Ground-state bootstrap of two coupled Kerr oscillators with one- and two-photon driving

Bosonic modes a and b have, with no cut-off on the number of quanta,
  H = a†²a² + a†a − (a† + a) + 0.5b†²b² − b†b − 0.5(b†² + b²) − 0.25(a†b + b†a) − 0.25(a†b† + ab).
Bound its lowest eigenvalue E₀ on both sides.

Bounds, including derived ones, are rounded outwards (lower ones down, upper ones up). Widths and growth factors come from the printed numbers, and keep two significant digits.

Means are taken in a ground state, averaged over complex conjugation, so they are real. The equations of motion are
  [a, H] = 2a†a² + a − 0.25b† − 0.25b − 1
  [b, H] = b†b² − 0.25a† − 0.25a − b† − b
Stationarity, ⟨[O, H]⟩ = 0, gives
  O = a: 2⟨a†a²⟩ + ⟨a⟩ − 0.5⟨b⟩ − 1 = 0
  O = b: ⟨b†b²⟩ − 0.5⟨a⟩ − 2⟨b⟩ = 0
  O = a²: 4⟨a†a³⟩ + 4⟨a²⟩ − 0.5⟨ab⟩ − 0.5⟨b†a⟩ − 2⟨a⟩ = 0
  O = a†b: −2⟨a†b†a²⟩ + ⟨b†²ab⟩ − 0.25⟨a²⟩ − 0.25⟨a†a⟩ − ⟨ab⟩ − 2⟨b†a⟩ + 0.25⟨b²⟩ + 0.25⟨b†b⟩ + ⟨b⟩ = 0
  O = ab: 2⟨a†a²b⟩ + ⟨b†ab²⟩ − 0.25⟨a²⟩ − 0.25⟨a†a⟩ − ⟨b†a⟩ − 0.25⟨b²⟩ − 0.25⟨b†b⟩ − ⟨b⟩ − 0.25 = 0
No operator lowers the ground energy, so ⟨O†[H, O]⟩ ≥ 0:
  O = a: −2⟨a†²a²⟩ − ⟨a†a⟩ + 0.25⟨ab⟩ + 0.25⟨b†a⟩ + ⟨a⟩ ≥ 0
  O = a†: 2⟨a†²a²⟩ + 5⟨a†a⟩ − 0.25⟨ab⟩ − 0.25⟨b†a⟩ − ⟨a⟩ + 1 ≥ 0
  O = b: −⟨b†²b²⟩ + 0.25⟨ab⟩ + 0.25⟨b†a⟩ + ⟨b²⟩ + ⟨b†b⟩ ≥ 0
  O = b†: ⟨b†²b²⟩ − 0.25⟨ab⟩ − 0.25⟨b†a⟩ − ⟨b²⟩ + ⟨b†b⟩ − 1 ≥ 0
  O = a†a: 0.25⟨ab⟩ + 0.25⟨b†a⟩ + ⟨a⟩ ≥ 0
  O = a†b: 2⟨a†²b†a²b⟩ − ⟨a†b†²ab²⟩ + 0.25⟨a†a²b⟩ + 0.25⟨a†b†a²⟩ + ⟨a†ab²⟩ + 6⟨a†b†ab⟩ − 0.25⟨b†ab²⟩ − 0.25⟨b†²ab⟩ − ⟨b†²b²⟩ − ⟨b†ab⟩ + 0.5⟨ab⟩ + 0.25⟨b†a⟩ + ⟨b²⟩ + 2⟨b†b⟩ ≥ 0

By themselves, squares O†O with O above degree 2 add nothing, since their leading terms can't cancel. They count in the rows that impose both ⟨O†O⟩ ≥ 0 and ⟨O†[H, O]⟩ ≥ 0. The table has the least and greatest ⟨H⟩ that the constraints allow, for all O up to a degree, from exactly checked semidefinite duals. The width between them is relative to 0.271, the best upper bound's gain over the best coherent state, whose energy is about −3.720.

constraints | free moments | lower | upper | width | seconds
squares only | 37 | −4.003 | none | — | 0.04
both, degree 2 | 51 | −4.0004 | −1.469 | 9.3 | 0.1
both, degree 3 | 120 | −3.9910556 | −2.758 | 4.6 | 2
both, degree 4 | 228 | −3.991051898 | −3.991038 | 5.1×10⁻⁵ | 32

A trial state with 30 oscillator states a mode gives E₀ ≤ −3.991051897. With constraints left out at degree 3, each bound's distance from the opposite end of the best interval, [−3.991051898, −3.991051897], grows by the factor in brackets:

restriction | lower | upper
O above degree 2 only annihilates | −3.9927 (×450) | −2.009 (×1.6)
O above degree 2 has at most one creation operator | −3.99187 (×220) | −2.221 (×1.4)
no O above degree 2 mixes modes | −3.991130 (×21) | −2.216 (×1.4)
⟨O†[H, O]⟩ ≥ 0 only to degree 2, stationarity kept | −3.99127 (×59) | −2.233 (×1.4)
⟨O†O⟩ only to degree 2 | −3.9941 (×820) | −2.109 (×1.5)

With ⟨H⟩ at most the trial state's energy, the constraints bound other means, beside uncertified values.

mean of | certified at degree 3 | an optimum with squares only
a†a | [0.73681, 0.73685] | 0.73
b†b | [2.44722, 2.44741] | 2.46
a†²a² | [0.30737, 0.30740] | 0.30
a† + a | [1.66423, 1.66427] | 1.65
a†² + a² | [1.01837, 1.01841] | 1.00
a†b + b†a | [2.54786, 2.54803] | 2.50
a†b† + ab | [2.62308, 2.62325] | 2.58
a†b†ab | [1.84638, 1.84649] | 1.83

The best coherent state, rounded to a = 0.8 and b = 1.5, gives E₀ ≤ −3.719. The ratio ⟨a†²a²⟩/⟨a†a⟩² is in [0.5661, 0.5663], so the number distribution is narrower than Poisson's. The variance of a + a† is in [0.7221, 0.7225], below the vacuum's 1. The covariance of a†a and b†b is positive, in [0.04300, 0.04336].